The mixture A₅B₄ in a one-dimensional trap, with contact forces

Five bosons A of mass 1 and four bosons B of mass 1 move in ℝ, each with p²/2m + ½mx² (ħ = ω = 1). A pair at distance r has V = 0.5δ(r) for AA, V = 0.25δ(r) for AB and V = 0.25δ(r) for BB. E is the ground-state energy.

Bounds, including those on the pairs' levels, are rounded outwards (lower ones down, upper ones up). The gap and its percentage come from the printed numbers.

The total mass is 5 + 4 = 9. Post's identity makes H − 1/2 a sum of pair terms ½wp² + ½kr² + V, with k = mm′/9 and w = (m + m′)²/(9mm′). For gδ(r) the lowest level is η√(wk), where 2Γ(¾ − η/2)/Γ(¼ − η/2) = −γ and γ = g/(w³k)^¼.
pair | number | k | w | √(wk) | γ | η | level ≥
AA | 10 | 1/9 | 4/9 | 0.2222 | 1.591 | 1.0204 | 0.2267
AB | 20 | 1/9 | 4/9 | 0.2222 | 0.7955 | 0.8347 | 0.1854
BB | 6 | 1/9 | 4/9 | 0.2222 | 0.7955 | 0.8347 | 0.1854
So E ≥ 0.5 + 10 × 0.2267 + 20 × 0.1854 + 6 × 0.1854 = 7.5874.

The internal kinetic energy of A₅ and B₄ can be reshared, since any normalized mix of pᵢ − P/N, pⱼ − P′/N′ and two species' relative momentum is conjugate to r, with P and P′ their total momenta. A share s from N bosons of total mass M gives like pairs w = 4s/M, and n unlike pairs √w = Σ√(s(N − 1)²/Mn) + √((M + M′)²/9MM′n). A gives 0.64 (was 5/9) to AA and 0.36 (was 4/9) to AB; B gives 0.56 (was 5/9) to AB and 0.44 (was 4/9) to BB (20 ms to optimize).
pair | w, rounded down | √(wk) | γ | η | level ≥
AA | 0.64 × 4/5 ≥ 0.51200 | 0.2385 | 1.431 | 0.9907 | 0.2362
AB | [√(0.36 × 4/25) + √(0.56 × 9/80) + √(9/400)]² ≥ 0.41087 | 0.2137 | 0.8438 | 0.8492 | 0.1814
BB | 0.44 × 1 ≥ 0.44000 | 0.2211 | 0.8015 | 0.8365 | 0.1849
Now E ≥ 0.5 + 10 × 0.2362 + 20 × 0.1814 + 6 × 0.1849 = 7.5994.

From above take exp(−½Σar²), with a = 0.053 for AA, 0.08 for AB and 0.076 for BB. A pair has ⟨r²⟩ = (1/2)R and ⟨δ⟩ = 1/√(πR), where R is its resistance in a network of conductances a. Modes within A have stiffness 5 × 0.053 + 4 × 0.08 = 0.585 and within B have stiffness 5 × 0.08 + 4 × 0.076 = 0.704. Energies are rounded up.
pair | R | (1/4)a(1/m + 1/m′) | (1/4)kR | ⟨V⟩ | all such pairs
AA | 2/0.585 ≈ 3.419 | 0.0265 | 0.0950 | 0.1526 | 2.7410
AB | (4/5)/0.585 + (3/4)/0.704 + 1/1.600 ≈ 3.058 | 0.0400 | 0.0850 | 0.0807 | 4.1140
BB | 2/0.704 ≈ 2.841 | 0.0380 | 0.0790 | 0.0837 | 1.2042
With the centre of mass, E ≤ 8.5592.

So 7.5994 ≤ E ≤ 8.5592. The gap 0.9598 is 26% of the trial state's Σ|⟨V⟩| = 3.64, and resharing gained little. Gaussians of the unrounded widths overshoot the reshared levels by totals of 0.4884 for AA, 0.3578 for AB and 0.0991 for BB, leaving 0.0145 for the trial state's extra kinetic energy and rounding.

Changing only AB gives:
V for AB | A's share to AB | Post | reshared | upper
−0.25δ(r) | 0.6 | 3.355 | 3.545 | 5.000
0.125δ(r) | 0.33 | 6.957 | 6.976 | 7.731
0.5δ(r) | 0.44 | 8.413 | 8.422 | 10.106